A moment hierarchy for spins 1/2 on a polyhedron of 16 triangles, 6 quadrilaterals and 1 hexagon

All 18 sites have spin s = 1/2. H = Σ J Sᵢ·Sⱼ over 39 bonds:
J = 1 on the path 1–2–…–18, 1–10, 1–15, 2–4, 2–10, 2–15, 3–6, 3–10, 4–15, 5–7, 5–18, 6–9, 7–17, 8–11, 8–13, 9–11, 10–12, 11–13, 13–16, 13–17, 14–16, 15–18, 16–18
It has 262,144 states and 6 site symmetries. Enclose its ground-state energy E₀.

Bounds are rounded outwards (lower ones down, upper ones up). Gaps and percentages come from the printed bounds.

Luttinger–Tisza. As a matrix, J + diag(μ) ⪰ 0 for μ = 1.66 on {1,12,14}, 1.43 on {2,11,16}, 2.6 on {3,4,8,9,17,18}, 3 on {5,6,7} and 3.19 on {10,13,15}. Then H + ½Σ μSᵢ² is a sum of squares, and E₀ ≥ −½Σ μ s(s+1) = −½(3×1.66×0.75 + 3×1.43×0.75 + 6×2.6×0.75 + 3×3×0.75 + 3×3.19×0.75) ≥ −16.2900. With s² instead, unentangled states have ⟨H⟩ ≥ −5.4300.

Or split H into solvable pieces and their symmetry images, and add up the minima. S(A) sums the spins on the sites A:
  (1/6) S₁₀·S(1,2,3,9,12) ≥ −(1/6)×(1/2)×(5/2 + 1) = −7/24 [6 images]
  (1/6) S₅·S(4,6,7,18) ≥ −(1/6)×(1/2)×(2 + 1) = −1/4; likewise S₆·S(3,5,7,9) and S₇·S(5,6,8,17)
  (1/6) S₁₀·S(1,3,9,12) ≥ −(1/6)×(1/2)×(2 + 1) = −1/4; likewise S₁₃·S(8,12,14,17) and S₁₅·S(1,4,14,18)
  (1/6) S₃·S(4,6,10) ≥ −(1/6)×(1/2)×(3/2 + 1) = −5/24 [6 images]
  (1/3) S₅·S(4,6,18) ≥ −(1/3)×(1/2)×(3/2 + 1) = −5/12; likewise S₅·S(4,7,18), S₆·S(3,5,9), S₆·S(3,7,9), S₇·S(5,8,17) and S₇·S(6,8,17)
  (1/4) S(1,2,10)² ≥ (1/4)×(1/2)×(3/2) = 3/16; likewise S(1,2,15)², S(10,11,12)², S(11,12,13)², S(13,14,16)² and S(14,15,16)²
  (1/3) S(2,3,4)² ≥ (1/3)×(1/2)×(3/2) = 1/4; likewise S(8,9,11)² and S(16,17,18)²
  (1/6) S(2,3,10)² ≥ (1/6)×(1/2)×(3/2) = 1/8; likewise S(2,4,15)², S(8,11,13)², S(9,10,11)², S(13,16,17)² and S(15,16,18)²
Pairs in several pieces get their full J: 2×1/2 = 1 on 1–2; 1/2 + 3×1/6 = 1 on 1–10; 2/3 + 1/3 = 1 on 2–3; 1/2 + 1/3 + 1/6 = 1 on 2–10; 2/3 + 2×1/6 = 1 on 3–4; 2×1/3 + 2×1/6 = 1 on 3–6, 5–6; 1/3 + 4×1/6 = 1 on 3–10 (and pairs equivalent by symmetry). Subtract the squares' s(s+1) terms, (21/2)×(3/4) = 63/8. So E₀ ≥ −6×7/24 − 3×1/4 − 3×1/4 − 6×5/24 − 6×5/12 + 6×3/16 + 3×1/4 + 6×1/8 − 63/8 = −49/4. Luttinger–Tisza's optimum would make (1/3) S₅·S(4,6,18) ≈ −0.62, below its minimum.

Singlets on 1–10, 2–3, 4–5, 6–9, 7–17, 8–11, 12–13, 14–15, 16–18 give E₀ ≤ −9×0.75 = −6.75.

Matrix-product states of spin 0 keeping 10, 30, 100 and 126 multiplets (2 s) certify E₀ ≤ −9.2930, −9.4337, −9.4344 and −9.4344. From below, minimize ⟨H⟩ over moments that obey ⟨O†O⟩ ≥ 0 for O in a growing span of operators, and two commutator conditions that any ground state meets. Quadratics are Sᵢ·Sⱼ, Sᵢ×Sⱼ and the symmetric traceless tensors SᵢᵃSⱼᵇ. Gaps are relative to the best trial energy, −9.4344:
  the identity and the 18 spins, which is Luttinger–Tisza with the best μ (32 moments, <0.1 s): E₀ ≥ −16.2639, gap 72%
  + quadratics on the 39 bonds (340 moments, 0.2 s): E₀ ≥ −10.1210, gap 7.3%
  + quadratics on 102 pairs within distance 2 (1440 moments, 3 s): E₀ ≥ −9.9081, gap 5.0%
  + quadratics on all 153 pairs (1616 moments, 6 s): E₀ ≥ −9.7589, gap 3.4%
  + ⟨[H, Sᵢ·Sⱼ×Sₖ]⟩ = 0 (1616 moments, 6 s): E₀ ≥ −9.7329, gap 3.2%
  + ⟨[O†, [H, O]]⟩ ≥ 0 (1616 moments, 22 s): E₀ ≥ −9.6783, gap 2.6%
So −0.53769 ≤ E₀/18 ≤ −0.52413. Entanglement gains at least −5.43 + 9.4344 = 4.0044, and the enclosure's width, 0.2439, is 6.1% of that.

The quadratics gain 6.505 in reaching −9.7589. That bound falls to −9.9352 (3% of the gain lost) without Sᵢ·Sⱼ, falls to −9.8942 (2% of the gain lost) without Sᵢ×Sⱼ and falls to −9.7839 (under 1% of the gain lost) without the tensors.

Uncertified mean ⟨Sᵢ·Sⱼ⟩ in the last relaxation (trial state in brackets), for 51 of the 153 pairs:
  distance 1: −0.502 (−0.636) on 3 pairs like 1–2, −0.221 (−0.169) on 6 pairs like 1–10, −0.200 (−0.187) on 6 pairs like 2–3, 0.030 (0.115) on 6 pairs like 2–10, −0.203 (−0.149) on 3 pairs like 3–4, −0.422 (−0.425) on 6 pairs like 3–6, −0.358 (−0.436) on 6 pairs like 3–10
  distance 2: 0.123 (0.130) on 6 pairs like 1–3
  distance 3: −0.083 (−0.088) on 6 pairs like 1–5
  distance 4: 0.080 (0.064) on 3 pairs like 1–7
The pieces' gap of 30% arises as the trial state's unrounded correlations give (1/6) S₁₀·S(1,2,3,9,12) ≈ −0.18 against −7/24, (1/6) S₅·S(4,6,7,18) ≈ −0.19 against −0.25, (1/6) S₁₀·S(1,3,9,12) ≈ −0.20 against −0.25, (1/6) S₃·S(4,6,10) ≈ −0.17 against −5/24, (1/3) S₅·S(4,6,18) ≈ −0.34 against −5/12, 0.25 S(1,2,10)² ≈ 0.22 against 0.1875, (1/3) S(2,3,4)² ≈ 0.40 against 0.25 and (1/6) S(2,3,10)² ≈ 0.21 against 0.125.

With ⟨H⟩ at most the trial energy, quadratics and commutators certify that in any ground state ⟨Sᵢ·Sⱼ⟩, averaged over the 6 pairs like 2–10, is in [−0.223, 0.168], which leaves its sign open. Likewise S(S+1) ≤ 2.7, so the total spin is at most 1.